A two-dimensional donor in a disc with a magnetic field and a flux line: local-energy bounds

In effective atomic units, H = ½(−i∇ + A)² − 1/r acts in the 2D continuum region r < 4, with ψ = 0 at r = 4. The vector potential A_φ = 0.125r + 0.25/r describes a uniform field B = 0.25 and a line of 0.25 flux quanta at the centre. States go as e^(imφ). The wave function is regular at r = 0. Bound E, the lowest level with m = −1, from both sides. Levels are counted within that sector.

Bounds, including intermediate ones, are rounded outwards (lower ones down, upper ones up). Gaps and shortfalls come from the printed numbers.

Here ½(m/r + A_φ)² = (9/32)/r² − 0.09375 + 0.0078125r², so the kinetic energy has angular momentum 3/4. The terms −0.09375 + 0.0078125r² are at least −0.0939. Removing the wall at r = 4 lowers every level, to the Coulomb level n = 3/4 + 1/2 = 5/4, so E ≥ −1²/(2·1.25²) − 0.0939 = −0.4139. A share 0.92 of the kinetic energy holds −1/r above its level n = 5/4, −0.32/0.92. The other 0.08 sees the empty cavity, whose lowest level exceeds 0.3808, so E ≥ 0.08·0.3808 − 0.32/0.92 − 0.0939 ≥ −0.4113. The tangent 1/r ≤ (9/32)/r² + 8/9 turns the empty cavity's Bessel order 3/4 into 0. That function's first positive zero exceeds 2.404, so E ≥ 2.404²/32 − 8/9 − 0.0939 ≥ −0.8022.

Put r = 4x and write the radial function as r^(3/4) f(x). On 0 < x < 1,
  Hf = [−2x f″ − 5f′ − (16 + 6x − 8x³)f]/(64x).
The boundary condition is f(1) = 0. If f > 0 inside, E lies between the extremes of the local energy e = Hf/f (Barta). For e to stay finite, f needs f′(0) = −(16/5)f(0) (the cusp) and f″(1) = −(5/2)f′(1).

For f = a₀ + a₁x + a₂x² + a₃x³ that means 16a₀ + 5a₁ = 0, a₀ + a₁ + a₂ + a₃ = 0 and 5a₁ + 14a₂ + 27a₃ = 0, so f = 65 − 208x + 217x² − 74x³ = (1 − x)(65 − 143x + 74x²). It has a zero between 0 and 3/4, since f(3/4) = −5/32, and gives no bound.

Degree 4 allows:
  f = (1 − x)(30 − 66x + 59x² − 19x³) = 30 − 96x + 125x² − 78x³ + 19x⁴,
  f′ = −96 + 250x − 234x² + 76x³,
  f″ = 250 − 468x + 228x²,
  64x·Hf = −394x + 682x² − 98x³ − 604x⁴ + 886x⁵ − 624x⁶ + 152x⁷,
  e = (−197 + 144x + 95x² − 207x³ + 236x⁴ − 76x⁵)/(960 − 2112x + 1888x² − 608x³).
Expand both polynomials in x^j(1 − x)^(5 − j):
j | numerator | denominator | ratio
0 | −197 | 960 | −0.205
1 | −841 | 2688 | −0.313
2 | −1299 | 3040 | −0.427
3 | −1028 | 1984 | −0.518
4 | −302 | 800 | −0.378
5 | −5 | 128 | −0.039
The denominators are positive, so f has no other zero and e is a weighted mean of the ratios. Rows 3 and 5, rounded outwards, prove −0.519 ≤ E ≤ −0.039. Subdivision sharpens that to −0.401 ≤ E ≤ −0.039, with e least near x = 0.62.

Degree 7 does better:
  f = (1 − x)(135 − 297x + 345x² − 273x³ + 161x⁴ − 63x⁵ + 12x⁶) = 135 − 432x + 642x² − 618x³ + 434x⁴ − 224x⁵ + 75x⁶ − 12x⁷,
  f′ = −432 + 1284x − 1854x² + 1736x³ − 1120x⁴ + 450x⁵ − 84x⁶,
  f″ = 1284 − 3708x + 5208x² − 4480x³ + 2250x⁴ − 504x⁵,
  64x·Hf = −2886x + 9006x² − 11980x³ + 7868x⁴ − 634x⁵ − 3372x⁶ + 3214x⁷ − 1720x⁸ + 600x⁹ − 96x¹⁰,
  e = (−1443 + 3060x − 2930x² + 1004x³ + 687x⁴ − 999x⁵ + 608x⁶ − 252x⁷ + 48x⁸)/(4320 − 9504x + 11040x² − 8736x³ + 5152x⁴ − 2016x⁵ + 384x⁶).
Expand both polynomials in x^j(1 − x)^(8 − j):
j | numerator | denominator | ratio
0 | −1443 | 4320 | −0.33403
1 | −8484 | 25056 | −0.33860
2 | −21914 | 65472 | −0.33471
3 | −33124 | 99840 | −0.33177
4 | −32153 | 96832 | −0.33205
5 | −20519 | 61312 | −0.33467
6 | −8321 | 24864 | −0.33466
7 | −1969 | 5920 | −0.33260
8 | −217 | 640 | −0.33906
Rows 8 and 3, rounded outwards, prove −0.33907 ≤ E ≤ −0.33177. Subdivision sharpens that to −0.33907 ≤ E ≤ −0.33341, with e least at x = 1.

The next level in the sector is Δ ≈ 0.928 higher. Polynomials fitted to flatten e about a numerical solution's energy, checked exactly, give:
degree | lower | upper | gap/Δ | seconds
5 | −0.356 | −0.302 | 0.058 | 0.006
7 | −0.3351 | −0.3337 | 0.0015 | 0.01
9 | −0.334395 | −0.334373 | 2.4e-5 | 0.01
11 | −0.33438394 | −0.33438365 | 3.1e-7 | 0.02

At E ≈ −0.3344 the eigenfunction's series begins 1 − 3.2x + 4.76x² − 4.64x³ + 3.54x⁴ − 2.36x⁵, and f/135 begins 1 − 3.2x + 4.76x² − 4.58x³ + 3.21x⁴ − 1.66x⁵. The printed f of degree 7 has ⟨r⟩ ≈ 1.630, against 1.629 for the eigenfunction (both uncertified). Its bounds are 0.0061 Δ apart, while its mean energy is only 5.3e-7 Δ above E (from unrounded values). The comparison bounds fall short of the best upper bound by 0.086 Δ (free atom), 0.083 Δ (shared kinetic energy) and 0.50 Δ (inverse-square tangent).

The sector's lowest level of H + g/r is concave in g, with slope ⟨1/r⟩. Local-energy bounds put it above −0.2567 at g = 0.1, above −0.4158 at g = −0.1 and below −0.3343 at g = 0. The two chords give 0.776 ≤ ⟨1/r⟩ ≤ 0.815.